# A lower bound from local energies: one B–C σ bond and one C–H σ bond of methylborane with its C–B bond stretched to 2.35 Å

Methylborane (CH₅B, SMILES CB), with its C–B bond stretched from 1.56 to 2.35 Å. Bond lengths in Å: C–H3 1.09. We keep 4 electrons in 4 atom-centred combinations of RHF/cc-pVDZ orbitals, and freeze the other 12. They are 1 = sp(C→H3), 2 = s(H3), 3 = sp(C→B), 4 = sp(B→C). Only the Coulomb integrals (pp|qq) and the larger exchange integrals (pq|pq) are kept, and the mean field of the others is included in h. Off-diagonal elements of h that are smaller than 30 millihartree are dropped.

H = Σ h_pq E_pq + ½ Σ (pq|rs) (E_pq E_rs − δ_qr E_ps), where E_pq = a†_p↑ a_q↑ + a†_p↓ a_q↓. It is defined by these rounded integrals, in units of 10 millihartree, with h_pq = h_qp and (pq|rs) = (qp|rs) = (rs|pq). Any others are zero.
h11 = −180, h22 = −142, h33 = −171, h44 = −113, h12 = −40, h13 = −6, h24 = −4, h34 = −14
(11|11) = 79, (11|22) = 50, (11|33) = 59, (11|44) = 26, (22|22) = 80, (22|33) = 36, (22|44) = 20, (33|33) = 66, (33|44) = 33, (44|44) = 55
(13|13) = 6

Proved bounds are rounded outwards, and the gaps between them come from the printed numbers. Means, estimates and other approximate numbers below are rounded one at a time, so a list of them can miss its exact total in the last digit, and one that shows as zero may just be small. The bounds and gains that are used to compare choices come from unrounded coefficients, so a proof with rounded ones can differ from them. Choices that are combined are tuned again together, so their gains do not simply add.

The aim is to bound the lowest energy E with two up and two down electrons from below, using only a guess at the sizes of the ground state's amplitudes.

## A trial state

For an upper bound use a Gutzwiller state ψ. Start from the determinant with these molecular orbitals, given as unnormalized combinations of orbitals 1 to 4:
two electrons in each of (19, 20, 1, −1) and (0, 0, 4, 5)
Expand it in occupations of the original orbitals, and multiply each term by g_p for every doubly occupied p, with g = (1, 0.7, 0.9, 0.45).
Let z1 be the number of electrons in orbital 1 minus one, m1 its up electrons minus its down electrons, and so on. Summing exactly over the determinants of ψ gives, after rounding,
⟨z⟩ ≈ (0.10, −0.11, 0.07, −0.07)
⟨z²⟩ ≈ (0.42, 0.42, 0.30, 0.29)
The off-diagonal elements of h contribute −103.689 to its energy and the rest of H −366.166, both rounded up, so E ≤ −469.85.

## One square for each pair of determinants

Choose any positive number u_I for each determinant I. If H connects I and J by the element t, take the vector v = u_J |I⟩ ± u_I |J⟩, with the sign of t. The nonnegative operator |t| v v†/(u_I u_J) has that same element, and has |t| u_J/u_I and |t| u_I/u_J on its diagonal. Subtracting one of these for every such pair leaves a diagonal operator, with the values
e_I = H_II − Σ_J |H_IJ| u_J/u_I, summed over J ≠ I.
So E is at least the lowest of these local energies, which is Barta's inequality. The off-diagonal elements of H are the h_pq, for an electron that moves between p and q, and the exchange integrals (pq|pq), for two opposite spins that change places or a pair that moves. Measure the local energies from −388, the lowest H_II, and write a determinant by what each orbital holds.

Taking every u = 1 gives Gershgorin's bound.

The lowest local energies are those of these determinants, and of any with the same sum:
|↑↓↑↓⟩: 0 − 2·40 − 2·14 = −108
|↑↓↓↑⟩: 6 − 2·40 − 2·14 − 3·6 − 2·4 = −128
|20↑↓⟩: 20 − 2·40 − 2·14 − 6 − 4 = −98
So E ≥ −388 − 128 = −516. The mean local energy, weighted by u², is about −51.33.
That mean is the energy of u itself when the signs are ignored, so no choice of u can give a bound above it.

## Improving the guess

Raising u for a determinant raises its own local energy and lowers its neighbours'. So u should grow where the local energy is lowest. Take u to be a product of factors g^f, like a Jastrow factor, where each f is a simple function of the occupations. These are the families to try:
- each orbital's charge: z1, z2, z3, z4
- Gutzwiller factors: z1², z2², z3², z4²
- spins across the strong hops: m1 m2, m3 m4
- charges across the strong hops: z1 z2, z3 z4
- both ends of a strong hop charged: z1² z2², z3² z4²
- other pairs of charges: z1 z3, z1 z4, z2 z3, z2 z4
- other coupled spins: m1 m3, m2 m4
A family is promising if it accounts for much of the variation in the local energy. So each round shows the share of its variance, weighted by u², that a least-squares fit gains from the family. But the bound depends only on the lowest local energies, so a family helps only if it tells those determinants from their neighbours. The last column is the lowest local energy with that family added, when all the g are tuned to make it highest (computed, not proved). We take the best by that column, for up to four rounds. After each choice we tune the g with a preference for values near 1, round them, and then adjust them in steps of 0.01 to raise the bound. That preference, as well as the rounding, can leave the bound below the value in the table.

## Round 1

| family | share of the variance | lowest local energy |
| --- | --- | --- |
| each orbital's charge | 5% | −128.0 |
| Gutzwiller factors | 21% | −112.1 |
| spins across the strong hops | 44% | −107.9 |
| charges across the strong hops | 33% | −115.3 |
| both ends of a strong hop charged | 1% | −114.5 |
| other pairs of charges | 72% | −117.6 |
| other coupled spins | 4% | −117.8 |

Take spins across the strong hops. Tuning, rounding and adjusting the g gives
u = 0.94^(m1 m2) · 0.76^(m3 m4)

The lowest local energies are those of these determinants, and of any with the same sum, where the ratios are shown rounded:
|↑↓↓↑⟩: 6 − 80·0.9400 − 28·0.7600 − 20·0.7144 − 6·0.5104 ≈ −107.83
|↑↓20⟩: 24 − 90·0.9400 − 28·1.3158 ≈ −97.44
|2002⟩: 40 − 80·1.0638 − 28·1.3158 − 26·1.0000 ≈ −107.95
So E ≥ −388 − 107.95 = −495.95. The mean local energy, weighted by u², is about −59.81.

## Round 2

| family | share of the variance | lowest local energy |
| --- | --- | --- |
| each orbital's charge | 6% | −104.9 |
| Gutzwiller factors | 5% | −102.0 |
| charges across the strong hops | 31% | −95.9 |
| both ends of a strong hop charged | 0% | −97.4 |
| other pairs of charges | 51% | −93.2 |
| other coupled spins | 5% | −105.2 |

Take other pairs of charges. Tuning, rounding and adjusting the g gives
u = 0.89^(m1 m2) · 0.68^(m3 m4) · 1.73^(z1 z3) · 1.78^(z1 z4) · 1.76^(z2 z3) · 1.68^(z2 z4)

The lowest local energies are those of these determinants, and of any with the same sum, where the ratios are shown rounded:
|↑↓↓↑⟩: 6 − 80·0.890 − 28·0.680 − 12·0.350 − 8·0.360 − 6·0.366 ≈ −93.52
|↑↓20⟩: 24 − 28·1.4706 − 40·0.9593 − 40·0.8257 − 6·0.5000 − 4·0.5057 ≈ −93.60
|2002⟩: 40 − 80·1.0424 − 28·1.3643 − 12·0.5522 − 8·0.5363 − 6·0.1019 ≈ −93.12
So E ≥ −388 − 93.6 = −481.6. The mean local energy, weighted by u², is about −78.12.

## Round 3

| family | share of the variance | lowest local energy |
| --- | --- | --- |
| each orbital's charge | 19% | −87.3 |
| Gutzwiller factors | 4% | −91.5 |
| charges across the strong hops | 4% | −91.5 |
| both ends of a strong hop charged | 4% | −90.6 |
| other coupled spins | 0% | −92.9 |

Take each orbital's charge. Tuning, rounding and adjusting the g gives
u = 0.83^(m1 m2) · 0.65^(m3 m4) · 1.69^(z1 z3) · 1.72^(z1 z4) · 1.9^(z2 z3) · 1.68^(z2 z4) · 1.03^(z1) · 0.91^(z2) · 1.09^(z3) · 0.98^(z4)

The lowest local energies are those of these determinants, and of any with the same sum, where the ratios are shown rounded:
|2020⟩: 55 − 80·1.22521 − 28·1.59211 ≈ −87.60
|0022⟩: 73 − 12·5.219 − 6·9.536 − 8·5.098 ≈ −87.63
|0202⟩: 93 − 80·1.5697 − 28·1.9696 ≈ −87.72
So E ≥ −388 − 87.73 = −475.73. The mean local energy, weighted by u², is about −80.30.

## Round 4

| family | share of the variance | lowest local energy |
| --- | --- | --- |
| Gutzwiller factors | 12% | −85.5 |
| charges across the strong hops | 12% | −85.5 |
| both ends of a strong hop charged | 14% | −85.1 |
| other coupled spins | 0% | −86.7 |

Take both ends of a strong hop charged. Tuning, rounding and adjusting the g gives
u = 0.61^(m1 m2) · 0.54^(m3 m4) · 1.7^(z1 z3) · 1.83^(z1 z4) · 2.08^(z2 z3) · 1.98^(z2 z4) · 1.03^(z1) · 0.91^(z2) · 1.09^(z3) · 0.98^(z4) · 1.37^(z1² z2²) · 1.18^(z3² z4²)

The lowest local energies are those of these determinants, and of any with the same sum, where the ratios are shown rounded:
|↑↓↑↓⟩: 0 − 40·0.946 − 40·0.738 − 14·0.709 − 14·0.573 ≈ −85.31
|2020⟩: 55 − 80·1.1955 − 28·1.5956 ≈ −85.32
|2200⟩: 103 − 6·16.2258 − 12·4.2359 − 8·5.0207 ≈ −85.35
So E ≥ −388 − 85.36 = −473.36. The mean local energy, weighted by u², is about −83.53.

## Where the slack is

The bound is about 3.51 below the upper bound. In ψ the squares account for 2.53 of that, and local energies above the lowest for 0.97. Rounding accounts for the remaining 0.01. A perfect u would make all the local energies equal, and give about −471.83 (computed, not proved), which is the lowest energy if every off-diagonal element of H is made negative. The rest of the way to E is the price of ignoring the signs, which can't all be favourable around every loop of moves.

## Result

So −473.36 ≤ E ≤ −469.85 is proved for this Hamiltonian. The window is 3.51 wide (about 35 millihartree). Diagonalizing in floating point gives E ≈ −470.27, which isn't part of the proof.